The one-dimensional exponential model of [Be–H–H]²⁺

Four electrons on a continuous line repel by w(r) = exp(−r/2), in atomic units. Fixed nuclei of charges 4, 1 and 1 at x = −1.75, 0.25 and 1.75 attract each with v(x) = −4 exp(−|x + 1.75|/2) − exp(−|x − 0.25|/2) − exp(−|x − 1.75|/2). E is the lowest triplet. Nuclear repulsion is not included.

Bounds, including those on v, orbital energies and Onsager's cost, are rounded outwards (lower ones down, upper ones up). Gaps and the percentage recovered come from the printed numbers.

Cutting the line at ±11 with Neumann conditions can only lower E, and v ≥ −0.045 outside. With one, two, three or four electrons out there, their repulsion dropped and the rest bounded as below, the energy is at least −7.845 − 0.045 = −7.890, −6.224 − 2 × 0.045 = −6.314, −3.461 − 3 × 0.045 = −3.596 or −4 × 0.045 = −0.180. So a lower bound for |x| < 11 holds on the whole line, up to −7.890.

At the nuclei, v(−1.75) = −4 − exp(−1) − exp(−1.75) = −4.542, v(0.25) = −4 exp(−1) − 1 − exp(−0.75) = −2.944 and v(1.75) = −4 exp(−1.75) − exp(−0.75) − 1 = −2.167. Inside the cuts, orbitals 1 to 5 have energies of at least −3.461, −2.466, −1.824, −1.317, −0.842. Dropping w gives E ≥ −2 × 3.461 − 2.466 − 1.824 = −11.212.

Onsager: w is positive definite, so the four electrons with countercharges 1.8, 0.8 and 0.5 at −1.75, 0.25 and 1.75 have energy ≥ 0, self-terms included. In place of their repulsion, v becomes −2.2 exp(−|x + 1.75|/2) − 0.2 exp(−|x − 0.25|/2) − 0.5 exp(−|x − 1.75|/2), at a cost of ½(4 + 1.8² + 0.8² + 0.5²)w(0) + 0.4w(1.5) + 1.44w(2) + 0.9w(3.5) ≤ 4.941. The new levels inside the cuts give E ≥ −2 × 1.636 − 0.949 − 0.601 − 4.941 = −9.763, recovering 56% of w's effect (about 2.58).

A preliminary trial state gives E ≤ −8.62. Bazley's inequality w ≥ P[P(w + c)⁻¹P]⁻¹P − c holds for any projection P and shift c > 0. If P keeps the orbital products with energy under the cutoff −8.62 + 6c, all others stay at or above −8.62, and a finite matrix gives the bound. Projected singly, the pairs in the orbitals (1,1,2,3), even or odd under exchange, would trade means for harmonic means:
pair | number | ⟨w⟩ | 1/⟨1/(w + 0.1)⟩ − 0.1
(1,1) even | 1 | 0.714 | 0.664
(1,2) odd | 1.5 | 0.508 − 0.079 ≈ 0.429 | 0.380
(1,2) even | 0.5 | 0.508 + 0.079 ≈ 0.587 | 0.497
(1,3) odd | 1.5 | 0.424 − 0.039 ≈ 0.385 | 0.319
(1,3) even | 0.5 | 0.424 + 0.039 ≈ 0.463 | 0.338
(2,3) odd | 1 | 0.439 − 0.116 ≈ 0.323 | 0.243
First order is about −11.212 + 0.714 + 1.5 × 0.429 + 0.5 × 0.587 + 1.5 × 0.385 + 0.5 × 0.463 + 0.323 ≈ −8.429. The cutoff −8.02 keeps 58 triplets and gives −8.657. The best trial state's main configurations in the first eight orbitals have these uncertified weights.
orbitals | energy | in that matrix's lowest state | in the best trial state
(1,1,2,3) | −2 × 3.461 − 2.466 − 1.824 = −11.212 | 0.7890 | 0.7820
(1,1,2,5) | −2 × 3.461 − 2.466 − 0.842 = −10.230 | 0.0907 | 0.0940
(1,1,2,4) | −2 × 3.461 − 2.466 − 1.317 = −10.705 | 0.0634 | 0.0632
(1,1,3,4) | −2 × 3.461 − 1.824 − 1.317 = −10.063 | 0.0371 | 0.0380
(1,2,3,4) | −3.461 − 2.466 − 1.824 − 1.317 = −9.068 | 0.0062 | 0.0076
(1,1,3,5) | −2 × 3.461 − 1.824 − 0.842 = −9.588 | 0.0044 | 0.0049
(1,2,3,3) | −3.461 − 2.466 − 2 × 1.824 = −9.575 | 0.0024 | 0.0025
all others | – | 0.0068 | 0.0078

Rayleigh–Ritz with walls at ±11 gives upper bounds, and gaps are relative to w's effect, 2.58.
c | cutoff | Neumann states | lower | upper | gap | time
0.1 | −8.02 | 58 | −8.657 | −8.626 | 1.2% | 60 ms
0.3 | −6.82 | 180 | −8.640 | −8.628 | 0.47% | 0.098 s
0.7 | −4.42 | 1072 | −8.6331 | −8.6298 | 0.13% | 0.67 s
At the fixed cutoff −6.82, c = 0.015 gives −8.649, c = 0.15 gives −8.643, c = 0.3 gives −8.640 and c = 0.33 gives only the omitted states' −6.82 − 6 × 0.33 = −8.8. Altogether −8.6331 ≤ E ≤ −8.6298.

Moving the three nuclei gives:
spacings | nuclear repulsion | that plus E
1, 0.5 | w(0.5) + 4w(1) + 4w(1.5) = 5.0944 | [−4.7912, −4.7844]
1.5, 1 | w(1) + 4w(1.5) + 4w(2.5) = 3.6420 | [−5.5803, −5.5742]
2, 1.5 | w(1.5) + 4w(2) + 4w(3.5) = 2.63898 | [−5.9942, −5.9908]
2.5, 2 | w(2) + 4w(2.5) + 4w(4.5) = 1.9355 | [−6.2107, −6.2052]
3.5, 3 | w(3) + 4w(3.5) + 4w(6.5) = 1.0733 | [−6.352, −6.340]
The total falls at each step outwards.